Partition function of an Ising spin glass on the cuboctahedron

Spins σ = ±1 on sites a to l have H = −ΣJσσ′ over 24 bonds.
J = 1: ab, bc, bf, el, gk, hi, hk
J = −1: ac, ad, ci, de, dg, fg, fh, gl, ik, jl, kl
J = 3: ae, df, ej, ij
J = −3: bh, cj
Bound ln Z at kT = 2.

Bounds are rounded outwards (lower ones down, upper ones up), and the gaps between them come from the printed numbers.

As a trial state, keep only the tree ae, bh, cj, de, df, ej, fg, fh, gk, ij, kl. Correlations multiply along it, with t₁ = tanh(1/2) = 0.46212 and t₃ = tanh(3/2) = 0.90515, so the other bonds' J⟨σσ⟩ are: ab via edfh, −t₁²t₃³; ac via ej, t₃³; ad via e, t₁t₃; bc via hfdej, t₁²t₃⁴; bf via h, t₁t₃; ci via j, t₃²; dg via f, t₁t₃; el via dfgk, −t₁⁴t₃; gl via k, t₁²; hi via fdej, t₁²t₃³; hk via fg, t₁³; ik via jedfg, −t₁³t₃³; jl via edfgk, t₁⁴t₃². Gibbs–Bogoliubov adds (t₁² + 3t₁t₃ + t₃² + t₁³ + t₃³ − t₁⁴t₃ + t₁⁴t₃² − t₁³t₃³ + t₁²t₃⁴)/T to 12 ln 2 + 6 ln cosh(3/2) + 5 ln cosh(1/2), so ln Z ≥ 15.648. Retuning the tree's correlations gives 16.300, with fh moving most, to −0.93.

If a random tree contains each bond with probability ρ, then H is the mean of tree models with couplings J/ρ, and convexity bounds ln Z from above. With the three trees
ad, ae, bh, ci, cj, df, ej, fh, gl, ik, jl
ab, ac, ae, cj, de, df, el, fg, hi, hk, ij
ae, bc, bf, bh, cj, df, dg, ej, gk, ij, kl
equally likely, ln Z ≤ 12 ln 2 + 9 ln cosh(3/2) + 2 ln cosh(9/4) ≤ 19.153. Weighting all spanning trees by Π|J| makes ρ = |J| times the effective resistance: it runs from about 0.30 on ci to about 0.71 on df. The unrounded values give 19.268.

Any n sites can hold Σρ ≤ n − 1, and within that limit the best ρ evens out |J|/ρ. Taking the densest part each time, and then contracting it, gives the bonds among a, c, e, i, j, with Σ|J| = 14 for four tree bonds; then ab, ad, bc, bf, bh, de, df, fh, hi, with Σ|J| = 13 for four tree bonds; then the rest, with Σ|J| = 9 for three tree bonds. So ln Z ≤ 12 ln 2 + 4 ln cosh(7/4) + 4 ln cosh(13/8) + 3 ln cosh(3/2) ≤ 19.111, whatever the signs.

Splitting Z by the relative signs of some spins merges them into one, which feels the sum of their fields. Each line bounds one branch's ln Z with its own best ρ, after any constant ΣJσσ′/T among the merged spins.
e = j: field 3a − 3c − d + 3i; 3/2 + 11 ln 2 + 3 ln cosh(11/6) + 4 ln cosh(13/8) + 2 ln cosh(5/4) + ln cosh(1) ≤ 18.206
e = −j: field 3a + 3c − d − 3i + 2l; −3/2 + 11 ln 2 + 3 ln cosh(11/6) + 4 ln cosh(13/8) + 3 ln cosh(3/2) ≤ 16.067
e = j = b: field 4a − 2c − d + f − 3h + 3i; 3/2 + 10 ln 2 + ln cosh(2) + 3 ln cosh(11/6) + 2 ln cosh(7/4) + 2 ln cosh(5/4) + ln cosh(1) ≤ 17.132
e = j = −b: field 2a − 4c − d − f + 3h + 3i; 3/2 + 10 ln 2 + 3 ln cosh(2) + 3 ln cosh(5/3) + 2 ln cosh(5/4) + ln cosh(1) ≤ 17.138
e = −j = b: field 4a + 4c − d + f − 3h − 3i + 2l; −3/2 + 10 ln 2 + 2 ln cosh(9/4) + 2 ln cosh(2) + 2 ln cosh(7/4) + 3 ln cosh(3/2) ≤ 15.957
e = −j = −b: field 2a + 2c − d − f + 3h − 3i + 2l; −3/2 + 10 ln 2 + 2 ln cosh(7/4) + 4 ln cosh(13/8) + 3 ln cosh(3/2) ≤ 14.051
The table sums Z over these branches and those of further splits, giving each its own retuned tree for the lower bound. The spins are picked greedily for the upper bound, in an untimed search. Gaps are relative to ln Z − 12 ln 2, which by enumeration is 8.117.
spins merged | ln Z ≥ | ln Z ≤ | gap | time
ej | 16.315 | 18.318 | 25% | 0.1 s
ejb | 16.332 | 17.991 | 20% | 0.2 s
ejbf | 16.363 | 17.639 | 16% | 0.4 s
ejbfk | 16.399 | 17.081 | 8.4% | 0.6 s
ejbfka | 16.400 | 16.751 | 4.3% | 1 s
ejbfkai | 16.402 | 16.532 | 1.6% | 1 s
ejbfkaig | 16.434 | 16.435 | 0.012% | 0.2 s

Of eight rings of 3 bonds, abc, ejl and hik are frustrated; of six rings of 4 bonds, abfd, delg and ijlk are frustrated. Enumeration gives the levels −30 (×2), −26 (×10), −22 (×28), −18 (×98), … and ln Z = 16.435. Bethe's choice ρ = 1 gives 15.612, which the bounds already show to be too low. At other temperatures, without branching, ln Z is bounded as follows.
T | tree ≥ | exact | reweighted ≤
8 | 8.81 | 8.90 | 9.22
4 | 10.43 | 10.63 | 11.66
1 | 30.76 | 30.79 | 36.72
1/2 | 60.69 | 60.69 | 72.70